Bound states of a network with seven attractive vertices and two leads

The wires are CE, EF, EG, FI, GH, HJ, IK of length 1; AB, AD, BC, IL, JK of length 2. Half-infinite leads start at E and H. A continuous ψ has the energy ∫ψ′² + Σαψ(vertex)², with α = −1 at B, C, F, G, H, J and L; α = 0 at E; α = 2 at A, D, I and K. Count the levels λ = −κ² below the continuum, and bound them.

Bounds on λ and κ are rounded outwards (lower ones down, upper ones up), and for the supersolution κ coth κℓ is rounded down and κ/sinh κℓ up. Percentages and factors come from the printed bounds, and are rounded up.

For given vertex values, named after the vertices, the least energy is approached with ψ linear on the wires and nearly constant on the leads:

3A² + C²/2 + 5D²/2 + 3E² + F² + G² + H² + 9I²/2 + J²/2 + 7K²/2 − L²/2 − AB − AD − BC − 2CE − 2EF − 2EG − 2FI − 2GH − 2HJ − 2IK − IL − JK
= (5/2)(D − A/5)² + (29/10)(A − 5B/29)² − (5/58)(B + 29C/5)² + (17/5)(C − 5E/17)² − (1/2)(L + I)² + (46/17)(E − 17F/46 − 17G/46)² + (29/46)(F − 17G/29 − 46I/29)² + (12/29)(G − 29H/12 − 17I/12)² − (17/12)(H + I + 12J/17)² + 4(I + J/4 − K/4)² + (65/68)(J − 17K/65)² + (207/65)K².

With three negative squares, there are exactly three negative levels.

Cutting every wire at its midpoint lowers all levels, and forcing ψ = 0 at a vertex's neighbours raises the lowest. Either way, each attractive vertex is left at the centre of a star, whose κ solves one equation.

vertex | cut star | pinned star
B | κ[2 tanh(κ)] = 1, κ ≤ 0.772 | unbound: Σ1/ℓ = 1 ≥ 1
C, J | κ[tanh(κ/2) + tanh(κ)] = 1, κ ≤ 0.888 | unbound: Σ1/ℓ = 3/2 ≥ 1
F, G | κ[2 tanh(κ/2)] = 1, κ ≤ 1.044 | unbound: Σ1/ℓ = 2 ≥ 1
H | κ[1 + 2 tanh(κ/2)] = 1, κ ≤ 0.624 | unbound: Σ1/ℓ = 2 ≥ 1
L | κ[tanh(κ)] = 1, κ ≤ 1.2 | κ[coth(2κ)] = 1, κ ≥ 0.957

So −1.44 ≤ λ₁ ≤ −0.915.

For given vertex values, the least energy plus κ²∫ψ² is a quadratic form. Its matrix Q has the diagonal α + κ×(leads) + Σκ coth κℓ and the off-diagonals −κ/sinh κℓ. At κ = 0.98, (κ coth κℓ, κ/sinh κℓ) is (1.301, 0.857) for ℓ = 1; (1.019, 0.282) for ℓ = 2. Rounded down and applied to (1, 1, 2, 1, 2, 4, 2, 1, 4, 1, 1, 60), Q gives

A: 4.038×1 − 0.282×(1 + 1) = 3.474
B: 1.038×1 − 0.282×(1 + 2) = 0.192
C: 1.320×2 − 0.282×1 − 0.857×2 = 0.644
D: 3.019×1 − 0.282×1 = 2.737
E: 4.883×2 − 0.857×(2 + 4 + 2) = 2.91
F: 1.602×4 − 0.857×(2 + 4) = 1.266
G: 1.602×2 − 0.857×(2 + 1) = 0.633
H: 2.582×1 − 0.857×(2 + 1) = 0.011
I: 5.621×4 − 0.857×(4 + 1) − 0.282×60 = 1.279
J: 1.320×1 − 0.857×1 − 0.282×1 = 0.181
K: 4.320×1 − 0.857×4 − 0.282×1 = 0.61
L: 0.019×60 − 0.282×4 = 0.012

Such a positive vector with no negative row (a supersolution) makes Q positive semidefinite, so λ₁ ≥ −0.9604. In general Q has one negative pivot for each level below −κ². Take the pivots from A to L.

At κ = 0.977 they are 4.03, 1.01, 1.24, 3.00, 4.28, 1.43, 1.41, 2.05, 5.09, 0.959, 4.09, 0.00080, and at 0.976 the negative one is L's −0.00013, so −0.9546 ≤ λ₁ ≤ −0.9525.
At κ = 0.677 they are 3.55, 0.508, 0.646, 2.73, 2.79, 0.988, 0.892, 1.01, 4.02, 0.050, −0.107, 0.627, and at 0.676 the negative ones are K's −0.70 and L's −0.10, so −0.4584 ≤ λ₂ ≤ −0.4569.
At κ = 0.538 they are 3.36, 0.308, 0.214, 2.60, −0.456, 3.18, 1.93, 1.26, 4.33, 0.040, 0.212, −0.423, and at 0.537 the negative ones are E's −0.55, K's −0.82 and L's −0.35, so −0.2895 ≤ λ₃ ≤ −0.2883.

Against those upper bounds, κ² of the deepest cut stars overstates the binding energies by at most 52%, a factor of 2.4 and a factor of 3.8, and the supersolution, with κ set just above the numerical ground state's, overstates the first by at most 0.83%.